Weighted clusters for a compass–Heisenberg-type model on the Shastry–Sutherland lattice, K = (−1, −1, −1), J = 0.1

Spins 1/2 with Pauli matrices σ = (X, Y, Z) sit on the infinite Shastry–Sutherland lattice (a square lattice with orthogonal diagonal dimers, equivalent to the tiling 3².4.3.4). Its 2D cell has four sites (A1 to A4), and A2(−1,0) is A2 shifted by (−1,0) cells. Each cell's ten bonds form three symmetry classes:
class 1, K₁ = −1: x-bonds A1–A2, A3–A4; y-bonds A1–A2(−1,0), A3–A4(−1,0) (making chains)
class 2, K₂ = −1: z-bonds A1–A3, A1–A3(0,1), A2–A4, A2–A4(0,1) (making chains)
class 3, K₃ = −1: z-bonds A1–A4(−1,1), A2–A3 (making dimers)
H = Σ K σᵞᵢσᵞⱼ + J Σ σᵢ·σⱼ counts each bond once, with J = 0.1. Here γ is the bond's own axis. Bound the ground-state energy per site, e.

Bounds are rounded outwards (lower ones down, upper ones up). Unless stated otherwise, gaps and percentages come from the printed numbers.

Let k₁, k₂, k₃ be the means of ⟨σᵞσᵞ⟩ over each class and c₁, c₂, c₃ those of ⟨σ·σ⟩ over each class. Then e = −k₁ − k₂ − 0.5 k₃ + 0.1 c₁ + 0.1 c₂ + 0.05 c₃. A symmetry that permutes the bonds' axes permutes X, Y and Z with them, by a rotation that includes time reversal if the permutation is odd. One bond is diagonal in Bell states, with levels 0.7, 1.1, −0.9, −0.9. Term by term, e ≥ −(5/2) × 0.9 = −2.2500.

Any state bounds e from above. These repeat a unit along the given cell vectors, perhaps with commuting or disjoint gates on top, so that interval arithmetic can evaluate them on the infinite lattice.
optimized unit | repeated by | e ≤
four unentangled spins | (1,0) (0,1) | −1.25 + 10⁻⁶
four spins with 10 commuting gates exp(−iθSᶻSᶻ), one a bond, in local axes | (1,0) (0,1) | −1.3446
one 16-site cluster | (2,0) (0,2) | −1.3224
one 16-site cluster joined by three 4-site gates | (2,0) (0,2) | −1.3464

For Anderson's cluster bound, spread one cell's total couplings, −4 for k₁, −4 for k₂, −2 for k₃, 0.4 for c₁, 0.4 for c₂ and 0.2 for c₃, over the matching terms in a cluster, to make an operator W. Averaged over its symmetry copies, ⟨W⟩ = 4e in the ground state, so e ≥ λ/4 for its lowest eigenvalue λ. The weights can be tuned, and other terms added with weights that cancel over equivalent places, since neither changes that average. These are five of 46 clusters tried with tuned weights, each the best trade-off of bound and simplicity in its size range, except IV, picked as a weaker contrast:
I, A1 with four of its five neighbours: A1, A4(−1,1), A2(−1,0), A3(0,1), A2
II, A1 with its five neighbours and one further site: A1, A4(−1,1), A2(−1,0), A3(0,1), A2, A3, A4
III, A1 with its five neighbours and three further sites: A1, A4(−1,1), A2(−1,0), A3(0,1), A2, A3, A4(−1,0), A4, A3(−1,0)
IV, a square with six of its eight neighbours: A1, A2, A4(0,1), A3(0,1), A1(1,0), A4(−1,1), A3, A2(0,1), A2(−1,0), A3(1,1)
V, A1 with its five neighbours and five further sites: A1, A4(−1,1), A2(−1,0), A3(0,1), A2, A3, A4(0,1), A4(−1,0), A4, A3(−1,0), A1(1,0)

The table has certified lower bounds on e, with the number of free weights in brackets. The gap is from a row's best bound to the best trial state's energy, relative to that energy's magnitude, 1.3464.
cluster | sites | bonds by class | equal weights | tuned weights | added pair terms | added four-site terms | gap | seconds
I | 5 | 3+2+1 | −1.4952 | −1.4007 (6) | −1.3818 (12) | −1.3810 (18) | 2.6% | 0.1
II | 7 | 4+4+2 | −1.4271 | −1.3769 (14) | −1.3611 (31) | not run | 1.1% | 0.4
III | 9 | 6+5+3 | −1.4102 | −1.3620 (22) | −1.3513 (74) | not run | 0.36% | 4
IV | 10 | 6+6+4 | −1.4034 | −1.3674 (10) | −1.3522 (32) | not run | 0.43% | 2
V | 11 | 8+6+4 | −1.3944 | −1.3535 (30) | −1.3496 (123) | not run | 0.24% | 39
On V, tuned weights close 85% of the gap from −1.3944 and added pair terms 8.1%.

Number the sites of IV from 1 to 10. Each row's terms share its weight evenly.
for | terms | equal weight | mean in a ground state of that W | tuned weight
k₁ | 1–2, 3–4 | −4/3 | 0.244 | −1.86
k₁ | 1–9, 3–10 | −4/3 | 0.331 | −0.97
k₁ | 2–5, 4–6 | −4/3 | 0.352 | −1.17
k₂ | 1–4, 2–3 | −4/3 | 0.839 | −4.11
k₂ | 1–7, 3–8 | −4/3 | 0.899 | 0
k₂ | 5–10, 6–9 | −4/3 | 0.893 | 0.11
k₃ | 1–6, 3–5 | −1 | 0.863 | −1.17
k₃ | 2–7, 4–8 | −1 | 0.891 | −0.83
c₁ | 1–2, 3–4 | 2/15 | 0.870 | −0.16
c₁ | 1–9, 3–10 | 2/15 | 0.962 | −0.15
c₁ | 2–5, 4–6 | 2/15 | 0.963 | 0.71
c₂ | 1–4, 2–3 | 2/15 | 0.806 | 0.34
c₂ | 1–7, 3–8 | 2/15 | 0.889 | 0.07
c₂ | 5–10, 6–9 | 2/15 | 0.864 | −0.01
c₃ | 1–6, 3–5 | 0.1 | 0.825 | 0.12
c₃ | 2–7, 4–8 | 0.1 | 0.884 | 0.08
Equal weights let k₁ be 0.244 on 1–2 but 0.352 on the equivalent 2–5. Tuning gives these two terms the weights −0.93 and −0.59, and both means become 0.254 in a mixture of the tuned W's lowest states. With these rounded weights, interval Cholesky factorization proves W ≥ −5.4697, so e ≥ −1.3675. The table's −1.3674 comes from a separate certificate, with the weights tuned to seven decimals.

That optimum still tells apart operators that the lattice makes equivalent. Added terms equalize the sets (a), (b) and (c) in turn, each the best of up to four tried, using four of the 22 further free weights.
set | added terms | mean just before its turn | weight
(a) | Z₂Z₆, Z₄Z₅ | 0.836 | −0.92
(a) | Z₅Z₇, Z₆Z₈ | 0.922 | 0.92
(b) | Y₁Y₄, Y₂Y₃ | −0.011 | 0.02
(b) | X₁X₇, X₃X₈ | −0.014 | 0.03
(b) | Y₅Y₁₀, Y₆Y₉ | −0.063 | −0.05
(c) | X₁X₅, X₃X₆ | −0.067 | −0.23
(c) | Y₄Y₁₀, Y₂Y₉ | −0.017 | 0.23
The 16 earlier weights are now −1.73, −1.01, −1.26, −3.54, −0.48, 0.02, −1.35, −0.65, −0.38, 0, 0.78, 0.4, 0.03, −0.03, 0.17, 0.03. With this rounding, W ≥ −5.4172, so e ≥ −1.3543, a gain of 0.0132. With unrounded weights, the three steps bring 85%, 3% and 12% of the gain. The table's −1.3522 comes from a separate certificate, with all 32 free weights tuned to seven decimals.

The best lower bound is the table's entry for V with added pair terms, whose certificate isn't printed. So −1.3496 ≤ e ≤ −1.3464, which is 0.0964 to 0.0996 below the unentangled state's −1.25. Diagonalizing 16 sites with periods (2,0) (0,2) gives an uncertified −1.3479.
uncertified mean | optimum of cluster V | best trial state | difference × coefficient in e
k₁ | 0.2071 | 0.1927 | 0.0144
k₂ | 0.9162 | 0.9253 | −0.0091
k₃ | 0.9157 | 0.9254 | −0.0049
c₁ | 0.9548 | 0.9613 | 0.0007
c₂ | 0.9060 | 0.9196 | 0.0014
c₃ | 0.9097 | 0.9219 | 0.0006
The last column adds up to 0.0031, which differs from cluster V's gap of 0.0032 owing to rounding.

Retuning cluster V, without added terms, at other values of J gives these bounds, beside some of its uncertified means:
J | e ≥ | c₁ | c₂ | c₃
−0.5 | −2.8042 | 0.99 | 0.98 | 0.98
−0.3 | −2.3129 | 0.98 | 0.98 | 0.98
−0.1 | −1.8262 | 0.98 | 0.96 | 0.96
0.3 | −0.9834 | 0.53 | 0.003 | 0.36
0.5 | −1.0629 | 0.12 | −1.15 | 0.04
0.9 | −1.6622 | −0.24 | −1.56 | −0.08
Used as a trial state at another J, the original ground state has energy e + (c₁ + c₂ + 0.5 c₃)(J − 0.1), which can't be below that row's bound. Since e ≤ −1.3464, J = 0.3 gives c₁ + c₂ + 0.5 c₃ ≥ (−0.9834 + 1.3464)/0.2 ≥ 1.815 and J = −0.1 gives c₁ + c₂ + 0.5 c₃ ≤ (−1.8262 + 1.3464)/(−0.2) ≤ 2.399.